Extended Bose–Hubbard model on the face-centred cubic lattice at filling 1

Each site of the infinite face-centred cubic lattice holds any number of bosons, n = b†b. A site has 12 neighbours.
H = −Σ_⟨ij⟩ K_ij + 2 Σ_⟨ij⟩ n_i n_j + Σ u_i, with K_ij = b_i†b_j + h.c. and u = 30n(n − 1).
Bound e, the lowest energy per site at mean density ⟨n⟩ = 1.

Bounds and percentage ranges are rounded outwards (lower ends down, upper ends up). Gaps and other percentages come from the printed numbers.

Anderson's bound writes H as a sum of overlapping cluster Hamiltonians h, each at least its lowest level. A chemical potential handles the density: replacing u by v = u − 24n shifts e by −24. Each h conserves N = Σ n, so small N can be diagonalized (levels at or near the minimum are rounded down, to certified floors). For the tail of large N, h is bounded by a sum of one-site floors, since ±K_ij ≤ n_i + n_j, and n_i n_j ≥ 0.
A bond has h = −K₁₂ + 2n₁n₂ + (1/12)(v₁ + v₂). On |1, 1⟩, |2, 0⟩ (symmetrized) it is [−2, −2; −2, 1]. For N = 0…3 the lowest levels are 0, −3.0001, −3.0001, 0.641. For whole n the floor is 2.5n² − 5.5n ≥ 2n − 5 on each end, so h ≥ 2N − 10, which is at least −2 from N = 4 on. So e ≥ 24 + 6 × (−3.0001) ≥ 5.999.

For the star of bonds around a site, let h be 0.64u − 27.9n at the centre, plus the mean of 0.36u − 17.4n − 6K + 12n n_centre over its 12 neighbours. For N = 0…16 the lowest levels are 0, −28.013, −29.091, −30.009, −30.81, −31.515, −32.139, −32.689, −33.169, −33.58, −33.918, −34.175, −34.331, −34.3414, −33.864, −33.191, −32.377, and none is below −31.448 from there to N = 38. For whole n the floor is 19.2n² − 53.1n ≥ 3n − 36.9 on the centre and 0.9n² − 2.85n ≥ 3n − 9.45 on each of 12 tips, so h ≥ 3N − 150.3, which is at least −33.3 from N = 39 on. The stars add up to H with u replaced by u − 45.3n, so e ≥ 45.3 − 34.3414 ≥ 10.958.

Trial states bound e from above. The best Gutzwiller product of one-site states that was found has probabilities P(0), P(1), … ≈ 0.041, 0.919, 0.040, <0.001, … with |⟨b⟩| = 0.47. From its unrounded amplitudes, on-site energy 2.445, neighbours' interaction 12 and hopping −2.646 give e ≤ 11.799. Products of clusters of 2 sites, holding 1/12 of the bonds, give 11.774. Those of 3 sites, holding 1/6 of the bonds, give 11.746. Those of 4 sites, holding 1/4 of the bonds, give 11.717. A pair gas starts from n = 1 everywhere, with energy 12. Exciting a bond to (|2, 0⟩ + |0, 2⟩)/√2 costs Δ = 58, with matrix element τ = 2. Let ψ be the square root of a distribution that excites disjoint bonds with weight y² each, y = 0.034. As ψ ≥ 0 and no off-diagonal element of H is positive, other hops can be dropped, and a bond that is excited with probability w adds at most w(Δ − 2τ/y). The monomer–dimer recursion gives w ≥ 0.0011262. With 6 bonds per site that adds at most −0.40304, so e ≤ 11.597.

In the table, a cluster's bonds first have equal weights within a class, each with its share of its ends. Then each u, n, K_ij and n_i n_j gets its own weight. The chemical potential is optimized for every entry. Sectors up to the listed N are certified one by one, on symmetric states, which hold the lowest level by Perron–Frobenius. A 4-clique is four mutually bonded sites, and also counts as two triangles on one bond. Gaps from the reweighted bounds to 11.597 are relative to T = 0.795, the size of the retained hopping energy in the pair gas.
clusters | sites | N ≤ | states in the largest sector | e ≥ (equal) | e ≥ (reweighted) | gap | seconds
bonds | 2 | 24 | 13 | 5.999 | 5.999 | 704% | 0.07
triangles | 3 | 7 | 8 | 8.357 | 8.357 | 408% | 0.03
4-cliques | 4 | 8 | 15 | 9.266 | 9.266 | 293% | 0.04
two triangles on one bond | 4, 4, 4 | 10 | 91 | 9.178 | 9.265 | 293% | 0.8
stars | 13 | 38 | 106478 | 10.852 | 10.958 | 80% | 240

Once averaged over the lattice's symmetries, a state has the same ⟨n⟩, ⟨u⟩ and ⟨K⟩ throughout each class, and reweighting exploits that. The optimum of the equally weighted stars has these uncertified averages:
part | averages | its best share of the class's u or K
α: 1 site of degree 12 | ⟨n⟩ = 1.00, ⟨u⟩ = 2.99 | 0.64
β: 12 sites of degree 1 | ⟨n⟩ = 1.00, ⟨u⟩ = 1.60 | 0.36
12 bonds α–β | ⟨K⟩ = 0.56 | 1.00
After reweighting, ⟨u⟩ = 2.51 on sites and ⟨K⟩ = 0.58 on bonds. Leaving the weights of n or of u unoptimized gives 10.914 or 10.852. With all weights free, also making equivalent sites agree on every P(n) up to n = 4 adds nothing visible. At the reweighted optimum (10.958) the 13-site cluster has N = 13. Thus 10.958 ≤ e ≤ 11.597, and the Gutzwiller bound is too high by 25% to 106% of T.

With the hopping scaled by s, using reweighted 4-cliques:
s | e ≥ | Gutzwiller e ≤ | its largest |⟨b⟩|
1/4 | 11.870 | 12.000 | 0
1/2 | 11.419 | 12.000 | 0
3/4 | 10.562 | 12.000 | 0
5/4 | 7.573 | 10.759 | 0.67
3/2 | 5.571 | 9.198 | 0.76
2 | 0.965 | 5.238 | 0.85
As e is concave in s, the true hopping energy at s = 1 is at least (0.965 − 11.597)/1 = −10.632 and at most (11.597 − 11.87)/0.75 = −0.364.